Saturation field of competing exchange on the J₁–J₂ kagome lattice, J = (−2, 1)

Spins 1/2 sit on the infinite J₁–J₂ kagome lattice. Its 2D cell has three sites (A1 to A3), and A2(1,−1) is A2 shifted by (1,−1) cells. Each cell's twelve bonds form two symmetry classes:
class 1, J₁ = −2: A1–A2, A1–A2(1,−1), A1–A3, A1–A3(0,−1), A2–A3, A2–A3(−1,0) (first neighbours, making a connected net)
class 2, J₂ = 1: A1–A2(1,0), A1–A2(0,−1), A1–A3(−1,0), A1–A3(1,−1), A2–A3(0,−1), A2–A3(−1,1) (second neighbours, making separate nets)
H = Σ J Sᵢ·Sⱼ − h Σ Sᶻᵢ counts each bond once, with ħ = 1. Bound h*, the least h at which the fully polarized state is a ground state.

Bounds are rounded outwards (lower ones down, upper ones up), and a tiny safety margin can shift even round values. Gaps and percentages come from the printed bounds.

Let p₁, p₂ average the singlet projector Π = 1/4 − S·S by class, and n average ν = 1/2 − Sᶻ. A cell's energy exceeds the polarized state's by 12p₁ − 6p₂ + 3hn. Since 0 ≤ Πᵢⱼ ≤ νᵢ + νⱼ, and the antiferromagnetic couplings sum to 4 at A1, h* ≤ 4.

Give a magnon, or one flipped spin, the amplitudes u = 0, 1, 1 on A1, A2, A3, changing sign with each step along the second axis. A bond's Π is then (Δu)²/2, and by class Σ(Δu)² is 4 × 1² = 4 and 4 × 1² + 2 × 2² = 12. So h* ≥ (−2 × 4 + 12)/(2 × 2) = 1.

Each of these optimized states lies below the polarized one for h under its entry, by interval arithmetic.
state | h* ≥
twelve unentangled spins, repeated by (2,0) (0,2), with n = 0.04 | 0.934
one 12-site cluster, repeated by (2,0) (0,2), with n = 0.08 | 0.936
one 12-site cluster joined by three 4-site gates, repeated by (2,0) (0,2), with n = 0.11 | 0.941
A search for compact bound states of two, three or four magnons found none that beats one magnon.

Spread the coefficients of 12p₁ − 6p₂ + 3hn over a cluster to make an operator W, perhaps with added terms whose weights cancel over equivalent places. If W ≥ 0, then summing its symmetry copies shows that no state lies below the polarized one, so h* ≤ h. Here are six of 50 clusters tried with tuned weights, each the best trade-off of bound and simplicity in its size range, except V, picked as a weaker contrast:
I, a triangle with two of its 13 neighbours: A1, A3, A2(1,0), A1(1,0), A2(1,−1)
II, a class-1 bond with five of its eleven neighbours: A1, A2, A3, A3(−1,0), A3(0,−1), A1(−1,0), A2(0,−1)
III, a class-1 bond with seven of its eleven neighbours: A1, A2, A3, A3(−1,0), A3(0,−1), A1(−1,0), A2(0,−1), A1(0,1), A2(1,0)
IV, a triangle with nine of its 13 neighbours: A1, A3, A2(1,0), A3(1,−1), A1(1,0), A2(1,−1), A2, A1(0,1), A3(1,0), A3(0,−1), A2(0,1), A1(−1,1)
V, a class-2 triangle with nine of its 15 neighbours: A1, A2(1,0), A3(1,−1), A3, A1(1,0), A2(1,−1), A2, A1(0,1), A3(1,0), A3(0,−1), A1(1,−1), A2(2,−1)
VI, a triangle with eleven of its 13 neighbours: A1, A3, A2(1,0), A3(1,−1), A1(1,0), A2(1,−1), A2, A1(0,1), A3(1,0), A3(0,−1), A2(0,1), A1(−1,1), A3(−1,0), A3(0,1)
The table has the best h at which a search by Newton's method certified each, to 0.001, with the number of free weights in brackets.
cluster | sites | equal weights | tuned weights | added pair terms | added three-site terms | gap relative to 1.000 | seconds
I | 5 | 2.501 | 1.325 (5) | 1.281 (11) | 1.213 (24) | 21% | 0.6
II | 7 | 1.781 | 1.208 (9) | 1.207 (23) | 1.206 (56) | 21% | 2
III | 9 | 1.878 | 1.182 (13) | 1.168 (37) | 1.136 (107) | 14% | 10
IV | 12 | 2.208 | 1.139 (20) | 1.112 (74) | not run | 11% | 21
V | 12 | 1.334 | 1.147 (3) | 1.146 (7) | not run | 15% | 7
VI | 14 | 1.835 | 1.112 (24) | not run | not run | 11% | 21

At h = 1.15, number the sites of V from 1 to 12 and share out these weights evenly:
Π, class 1, total 12: 9.3 over 1–4, 1–6, 2–4, 2–5, 3–5, 3–6; 2.7 over 1–7, 1–10, 2–8, 2–9, 3–11, 3–12, 4–7, 4–8, 5–9, 5–12, 6–10, 6–11
Π, class 2, total −6: −5.3 over 1–2, 1–3, 2–3, 4–5, 4–6, 5–6; −0.7 over 7–8, 7–10, 8–9, 9–12, 10–11, 11–12
ν, total 3.45: 3.35 over 1, 2, 3, 4, 5, 6; 0.1 over 7, 8, 9, 10, 11, 12
With 1 to 6 flipped spins, W's lowest levels are 0.0083, 0.0034, 0.0027, 0.0027, 0.031, 0.16, and no other sector of flipped spins goes below the least of them. Interval Cholesky factorization proves W ≥ 0.0026 outside the polarized state, where it vanishes, so h* ≤ 1.15. The table's 1.147 comes from a separate certificate at that h, with the weights tuned to seven decimals.

The best upper bound is the table's entry for IV with added pair terms, whose certificate isn't printed. So 1.000 ≤ h* ≤ 1.112. Cluster IV closes 96% of the distance from 4 to 1.000. No state tried beats the single magnon's 1.000, but the bounds leave room for one.